BN¹¹⁺ at a bond length of 1: bounding the mean inverse distance from the nucleus of charge 7 from both sides by a moment bootstrap

An electron moves around two fixed nuclei on the z axis: A, of charge 7, at z = −0.5, and B, of charge 5, at z = 0.5. Its distances are a from A and b from B. E is the ground-state energy. In atomic units, without the constant Coulomb energy between A and B,
  H = −∇²/2 + V, with V = −7/a − 5/b.
Take it as known from a trial state that E ≤ −29.5286. The trial state's other means are not bounds, however. The task is to bound the mean inverse distance from the nucleus of charge 7 in the exact state, without a basis set.

The configurations are |a − b| ≤ 1 ≤ a + b. Let c = (a² + b² − 1)/(2ab), the cosine of the angle between the directions to A and B. The lowest state is unique and has no nodes, so it is a function of a and b. With Δ = ∇²,
  |∇a|² = 1, |∇b|² = 1, ∇a·∇b = c, Δa = 2/a, Δb = 2/b.
The quantity to bound is the mean of O = 1/a. In the trial state, which comes from a large variational calculation, this mean is about 6.98 (computed).

Let ψ be the lowest state, ⟨X⟩ the mean of X with weight |ψ|², and g = ∇ ln ψ. For any function f, ⟨f(H − E)⟩ = 0, which after integrating by parts reads
  ⟨f|g|²/2 + f(V − E) − Δf/4⟩ = 0.
For any vector field Y, integrating by parts gives
  ⟨Y·g + div Y/2⟩ = 0,
where div(h∇v) = ∇h·∇v + hΔv. Here Y and ∇f must stay bounded near the charges, have no jumps, and grow at most like a power, so that no boundary term is left. The bootstrap keeps a few of these identities, forgets that they come from a wave function, and allows any probability distribution of the configuration and of g that satisfies them. The bound is the most extreme mean of any allowed distribution. An identity that this distribution already satisfies can't improve it alone. One that it violates may not either, if other distributions tie with it. To prove a bound, add the identities with multipliers, so that f and Y become sums. Completing the square in g gives
  ⟨f(V − E) − Δf/4 + div Y/2 − |Y|²/(2f)⟩ ≤ 0, provided that f ≥ 0.
As f ≥ 0, this stays true with E raised to −29.5286. Call the function in these brackets U. Then if O + U ≥ C everywhere, ⟨O⟩ ≥ C, and if O − U ≤ C everywhere, ⟨O⟩ ≤ C. “Proved” means that this was verified rigorously for all configurations by Bernstein subdivision. Proved bounds are rounded outwards. Limits are for ε → 0⁺, and a vanishing probability can still add to a mean that is large there. The distributions are rounded, so they meet even the kept identities only to within about 3% of their terms.

Each round scans a list of 28 simple identities for single additions, taking each f with its matching Y. It also looks for groups, by adding all the identities up to some degree and, if they gain, dropping the least useful in turn. It sets aside additions that gain too little, are numerically doubtful, or would bring more than 6 new identities or 14 in all. Of the rest it keeps the one with the largest estimate of ln(old gap/new gap)/(n + 1), even if another has a better bound. Here n is the number of identities added, and the gap is to the trial state's mean of O. Any other additions shown are picked afterwards, and only if their bounds are worse and don't nearly tie. The tests on the distributions also come afterwards, and play no part in the choice.

First the lower bound. Start with (1), (2) and (3):
  (1) f = 1: ⟨|g|²⟩/2 − 7⟨1/a⟩ − 5⟨1/b⟩ − E = 0.
  (2) Y = ∇a: ⟨∇a·g⟩ + ⟨1/a⟩ = 0.
  (3) Y = ∇b: ⟨∇b·g⟩ + ⟨1/b⟩ = 0.
With f = 0.14 and Y = −0.002∇a + 0.7∇b, ⟨O⟩ ≥ 2.3 is proved.
The allowed distribution with the smallest ⟨O⟩ is about this one (computed), which no wave function has:
  probability 0.706 at a = 1.1, b = 0.3 (on the side of B), with g = 0.014∇a − 5∇b
  probability 0.23 at a = 0.2, b = 1.2 (on the axis, on the side of A), with g = 0.014∇a − 5∇b
  probability 0.064 at a = 0.1, b = 0.9 (between A and B, on the side of A), with g = 0.014∇a − 5∇b
  probability 2.4ε at a = 1 + ε, b = ε (at B), with g = 0.014∇a − 5∇b

Round 1. Some of the candidate identities, tested on this distribution with E = −29.5286:
  (4) f = a³: ⟨a³|g|²⟩/2 − 3⟨a⟩ − 5⟨a³/b⟩ − 7⟨a²⟩ − E⟨a³⟩ = 0.
    Here the left side is 11.7 − 2.5 − 27.7 − 6.0 + 27.8 ≈ 3.3.
  (5) Y = a³∇a: ⟨a³∇a·g⟩ + 5⟨a²⟩/2 = 0.
    Here the left side is −2.13 + 2.16 ≈ 0.03.
  (6) f = b: ⟨b|g|²⟩/2 − ⟨1/b⟩/2 − 5 − 7⟨b/a⟩ − E⟨b⟩ = 0.
    Here the left side is 6.8 − 2.5 − 5.0 − 15.0 + 16.1 ≈ 0.4.
  (7) Y = b∇a: ⟨b∇a·g⟩ + ⟨b/a⟩ + ⟨c⟩/2 = 0.
    Here the left side is −1.57 + 2.15 + 0.24 ≈ 0.82.
  (8) Y = b∇b: ⟨b∇b·g⟩ + 3/2 = 0.
    Here the left side is −2.72 + 1.50 ≈ −1.22.
  (9) f = a: ⟨a|g|²⟩/2 − ⟨1/a⟩/2 − 7 − 5⟨a/b⟩ − E⟨a⟩ = 0.
    Here the left side is 10.3 − 1.2 − 7.0 − 25.2 + 24.5 ≈ 1.4.
  (10) Y = a∇a: ⟨a∇a·g⟩ + 3/2 = 0.
    Here the left side is −1.95 + 1.50 ≈ −0.45.
  (11) Y = a∇b: ⟨a∇b·g⟩ + ⟨a/b⟩ + ⟨c⟩/2 = 0.
    Here the left side is −4.14 + 5.03 + 0.24 ≈ 1.13.
  (12) Y = a³∇b: ⟨a³∇b·g⟩ + ⟨a³/b⟩ + 3⟨a²c⟩/2 = 0.
    Here the left side is −4.70 + 5.53 + 0.60 ≈ 1.43.
Adding identities to those kept so far would give (computed):
  (6), (7) and (8): ⟨O⟩ ≥ 4.0
  (9), (10) and (11): ⟨O⟩ ≥ 4.3
  (4), (5) and (12): ⟨O⟩ ≥ 5.7
Keep (4), (5) and (12). Leaving one of them out would give, for example (computed):
  (4) and (5) alone: no gain (meaning under about 1% of what is left to gain)
  (4) and (12) alone: ⟨O⟩ ≥ 5.6
With f = 0.88 + 0.7a³ and Y = (5.2 − 3a³)∇a + (0.2 + 8a³)∇b, ⟨O⟩ ≥ 5.72 is proved.

Round 2. Some of the candidate identities:
  (13) Y = b²∇a: ⟨b²∇a·g⟩ + ⟨b²/a⟩ + ⟨bc⟩ = 0.
  (14) Y = ab∇a: ⟨ab∇a·g⟩ + 3⟨b⟩/2 + ⟨ac⟩/2 = 0.
Adding identities to those kept so far would give (computed):
  (6), (9), (10) and (11): ⟨O⟩ ≥ 6.52
  (13): ⟨O⟩ ≥ 5.87
  (7): ⟨O⟩ ≥ 5.85
  (14): ⟨O⟩ ≥ 5.83
  (11): ⟨O⟩ ≥ 5.95
Keep (6), (9), (10) and (11). Leaving one of them out would give, for example (computed):
  (6), (9) and (10) alone: ⟨O⟩ ≥ 6.33
  (6), (9) and (11) alone: ⟨O⟩ ≥ 6.35
With f = 0.1367 + 1.46a + 0.23b + 0.2a³ and Y = (2.3 + 10a − 7a³)∇a + (−0.09 + 2.2a + 7a³)∇b, ⟨O⟩ ≥ 6.51 is proved.
The allowed distribution with the smallest ⟨O⟩ is about this one (computed), which no wave function has:
  probability 0.8961 at a = 0.248, b = 0.994 (on the side of A), with g = −6.4∇a − 0.77∇b
  probability 0.066 at a = 0.032, b = 0.968 (between A and B, on the side of A), with g = −6.45∇a + 0.048∇b
  probability 0.034 at a = 0.04, b = 1.04 (on the axis, on the side of A), with g = −6.22∇a + 0.0036∇b
  probability 0.003 at a = 1.85, b = 1.56 (on the side of B), with g = 5.27∇a − 10.8∇b
  probability 0.0009 at a = 1.01, b = 0.01 (on the axis, on the side of B), with g = −2.85∇a − 5.14∇b

Round 3. Some of the candidate identities, tested on this distribution with E = −29.5286:
  (15) f = a²b: ⟨a²b|g|²⟩/2 − ⟨a²/b⟩/2 − 3⟨b⟩/2 − 5⟨a²⟩ − 7⟨ab⟩ − ⟨ac⟩ − E⟨a²b⟩ = 0.
    Here the left side is 1.56 − 0.08 − 1.49 − 0.33 − 1.63 − 0.03 + 2.09 ≈ 0.09.
  (16) Y = a²b∇a: ⟨a²b∇a·g⟩ + 2⟨ab⟩ + ⟨a²c⟩/2 = 0.
    Here the left side is −0.417 + 0.466 + 0.008 ≈ 0.057.
  (17) Y = a²b∇b: ⟨a²b∇b·g⟩ + 3⟨a²⟩/2 + ⟨abc⟩ = 0.
    Here the left side is −0.179 + 0.100 + 0.029 ≈ −0.050.
  (7) as above.
    Here the left side is −6.42 + 6.47 + 0.03 ≈ 0.08.
  (18) f = b²: ⟨b²|g|²⟩/2 − 3/2 − 7⟨b²/a⟩ − 5⟨b⟩ − E⟨b²⟩ = 0.
    Here the left side is 21.0 − 1.5 − 45.0 − 5.0 + 29.3 ≈ −1.2.
  (13) as above.
    Here the left side is −6.39 + 6.43 + 0.06 ≈ 0.10.
  (19) Y = b²∇b: ⟨b²∇b·g⟩ + 2⟨b⟩ = 0.
    Here the left side is −1.12 + 1.99 ≈ 0.87.
Adding identities to those kept so far would give (computed):
  (15), (16) and (17): ⟨O⟩ ≥ 6.79
  (7): ⟨O⟩ ≥ 6.56
  (13), (18) and (19): ⟨O⟩ ≥ 6.61
Keep (15), (16) and (17). Leaving one of them out would give, for example (computed):
  (15) and (17) alone: ⟨O⟩ ≥ 6.63
  (15) and (16) alone: ⟨O⟩ ≥ 6.77
With f = 0.0453 + 1.68a + 0.03b − 0.113a³ + 0.8a²b and Y = (0.4 + 12a − 10a³ + 8a²b)∇a + (−0.021 + a + 8.6a³ − 1.4a²b)∇b, ⟨O⟩ ≥ 6.781 is proved.
The allowed distribution with the smallest ⟨O⟩ is about this one (computed), which no wave function has:
  probability 0.599 at a = 0.294, b = 0.973 (on the side of A), with g = −6.87∇a − 0.59∇b
  probability 0.22 at a = 0.13, b = 1.13 (on the axis, on the side of A), with g = −6.69∇a − 0.32∇b
  probability 0.17 at a = 0.055, b = 0.945 (between A and B, on the side of A), with g = −6.42∇a − 0.19∇b
  probability 0.008 at a = 0.93, b = 0.07 (between A and B, on the side of B), with g = −2.55∇a − 4.94∇b
  probability 0.003 at a = 1.41, b = 0.73 (on the side of B), with g = −0.27∇a − 7.15∇b
  probability 0.0037ε³ at a = 1/ε, b = 1/ε + 1 (far away, on the axis, on the side of A), with g = 2.9∇a − 10.5∇b

Round 4. Some of the candidate identities, tested on this distribution with E = −29.5286:
  (20) f = ab: ⟨ab|g|²⟩/2 − ⟨a/b⟩/2 − ⟨b/a⟩/2 − 5⟨a⟩ − 7⟨b⟩ − ⟨c⟩/2 − E⟨ab⟩ = 0.
    Here the left side is 5.16 − 0.16 − 3.41 − 1.13 − 6.96 − 0.04 + 6.38 ≈ −0.16.
  (14) as above.
    Here the left side is −1.48 + 1.49 + 0.01 ≈ 0.02.
  (21) Y = ab∇b: ⟨ab∇b·g⟩ + 3⟨a⟩/2 + ⟨bc⟩/2 = 0.
    Here the left side is −0.365 + 0.339 + 0.061 ≈ 0.035.
  (7) as above.
    Here the left side is −6.78 + 6.82 + 0.04 ≈ 0.08.
  (8) as above.
    Here the left side is −1.34 + 1.50 ≈ 0.16.
  (22) Y = a²∇b: ⟨a²∇b·g⟩ + ⟨a²/b⟩ + ⟨ac⟩ = 0.
    Here the left side is −0.134 + 0.164 + 0.025 ≈ 0.055.
Adding identities to those kept so far would give (computed):
  (14), (20) and (21): ⟨O⟩ ≥ 6.818
  (7): ⟨O⟩ ≥ 6.797
  (8): ⟨O⟩ ≥ 6.796
  (22): ⟨O⟩ ≥ 6.836
  (14): ⟨O⟩ ≥ 6.792
Keep (22). With f = 0.0069 + 1.86a − 0.001b − 0.128a³ + 0.6a²b and Y = (0.002 + 13a − 9.4a³ + 7a²b)∇a + (0.004 + 0.5a + 2a² + 7a³ − 2.4a²b)∇b, ⟨O⟩ ≥ 6.831 is proved.

Now the upper bound. Start with (1), (2) and (3).
With f = 0.1 and Y = 1.7∇a + 0.5∇b, ⟨O⟩ ≤ 21.3 is proved.

Round 1. Adding identities to those kept so far would give (computed):
  (6), (7) and (10): ⟨O⟩ ≤ 8.0
  (9), (10) and (11): ⟨O⟩ ≤ 9.7
  (14), (20) and (21): no gain
Keep (6), (7) and (10). Leaving one of them out would give, for example (computed):
  (6) and (10) alone: ⟨O⟩ ≤ 18.2
  (6) and (7) alone: ⟨O⟩ ≤ 10.9
With f = 0.007 + 0.7483b and Y = (0.29 − 0.25a + 6b)∇a + 0.446∇b, ⟨O⟩ ≤ 7.99 is proved.
The allowed distribution with the largest ⟨O⟩ is about this one (computed), which no wave function has:
  probability 0.89 at a = 0.114, b = 1.114 (on the axis, on the side of A), with g = −8.26∇a − 0.53∇b
  probability 0.11 at a = 0.998, b = 0.011 (on the side of B), with g = −7∇a − 29.3∇b
  probability 0.061ε at a = 1/ε, b = 1/ε + 1 (far away, on the axis, on the side of A), with g = −7.68∇a

Round 2. Some of the candidate identities, tested on this distribution with E = −29.5286:
  (11) as above.
    Here the left side is −4.4 + 10.1 + 0.4 ≈ 6.1.
  (23) f = a²: ⟨a²|g|²⟩/2 − 3/2 − 5⟨a²/b⟩ − 7⟨a⟩ − E⟨a²⟩ = 0.
    Here the left side tends to +∞.
  (24) Y = a²∇a: ⟨a²∇a·g⟩ + 2⟨a⟩ = 0.
    Here the left side tends to −∞.
  (22) as above.
    Here the left side tends to −∞.
  (20) as above.
    Here the left side tends to +∞.
  (14) as above.
    Here the left side tends to −∞.
  (21) as above.
    Here the left side tends to −∞.
  (9) as above.
    Here the left side is 51.6 − 4.0 − 7.0 − 50.4 + 8.0 ≈ −1.8.
  (8) as above.
    Here the left side is −9.22 + 1.50 ≈ −7.72.
Adding identities to those kept so far would give (computed):
  (11): ⟨O⟩ ≤ 7.66
  (22), (23) and (24): ⟨O⟩ ≤ 7.54
  (14), (20) and (21): ⟨O⟩ ≤ 7.81
  (9): ⟨O⟩ ≤ 7.50
  (8): ⟨O⟩ ≤ 7.67
Keep (9). With f = 0.5052 − 0.5a + 0.592b and Y = (3.87 − 3.9a + 4.6b)∇a + 0.39∇b, ⟨O⟩ ≤ 7.52 is proved.
The allowed distribution with the largest ⟨O⟩ is about this one (computed), which no wave function has:
  probability 0.584 at a = 0.102, b = 1.102 (on the axis, on the side of A), with g = −7.72∇a − 0.35∇b
  probability 0.38 at a = 0.22, b = 0.78 (between A and B, on the side of A), with g = −7.7∇a − 0.46∇b
  probability 0.031 at a = 0.975, b = 0.025 (between A and B, on the side of B), with g = −5.62∇a − 12∇b
  probability 0.005 at a = 1.03, b = 0.03 (on the axis, on the side of B), with g = 1.1∇a − 49∇b
  probability 0.051ε at a = 1/ε, b = 1/ε + 1 (far away, on the axis, on the side of A), with g = −7.61∇a

Round 3. Some of the candidate identities, tested on this distribution with E = −29.5286:
  (8) as above.
    Here the left side is −3.45 + 1.50 ≈ −1.95.
  (11) as above.
    Here the left side is −0.70 + 1.54 + 0.09 ≈ 0.93.
  (23) as above.
    Here the left side tends to +∞.
  (22) as above.
    Here the left side tends to −∞.
  (24) as above.
    Here the left side tends to −∞.
  (20) as above.
    Here the left side tends to +∞.
  (14) as above.
    Here the left side tends to −∞.
  (21) as above.
    Here the left side tends to −∞.
Adding identities to those kept so far would give (computed):
  (8): ⟨O⟩ ≤ 7.37
  (11): ⟨O⟩ ≤ 7.42
  (22), (23) and (24): ⟨O⟩ ≤ 7.15
  (14), (20) and (21): ⟨O⟩ ≤ 7.34
Keep (22), (23) and (24). Leaving one of them out would give, for example (computed):
  (22) and (23) alone: ⟨O⟩ ≤ 7.27
With f = 0.908 − 2.3a + 0.384b + 1.4a² and Y = (5.9 − 14.74a + 3b + 9a²)∇a + (0.318 − 0.05a²)∇b, ⟨O⟩ ≤ 7.157 is proved.

Round 4. Adding identities to those kept so far would give (computed):
  (14), (20) and (21): ⟨O⟩ ≤ 7.051
  (11): ⟨O⟩ ≤ 7.052
  (8) and (11): ⟨O⟩ ≤ 7.013
  (21): ⟨O⟩ ≤ 7.100
  (8): ⟨O⟩ ≤ 7.067
Keep (8) and (11). With f = 1.639 − 2.33a + 0.3588b + 0.76a² and Y = (11.3218 − 15.64a + 2.5b + 4.8a²)∇a + (0.3397 + 1.1a − 0.07b − 0.9a²)∇b, ⟨O⟩ ≤ 7.015 is proved.

Together, 6.831 ≤ ⟨O⟩ ≤ 7.015.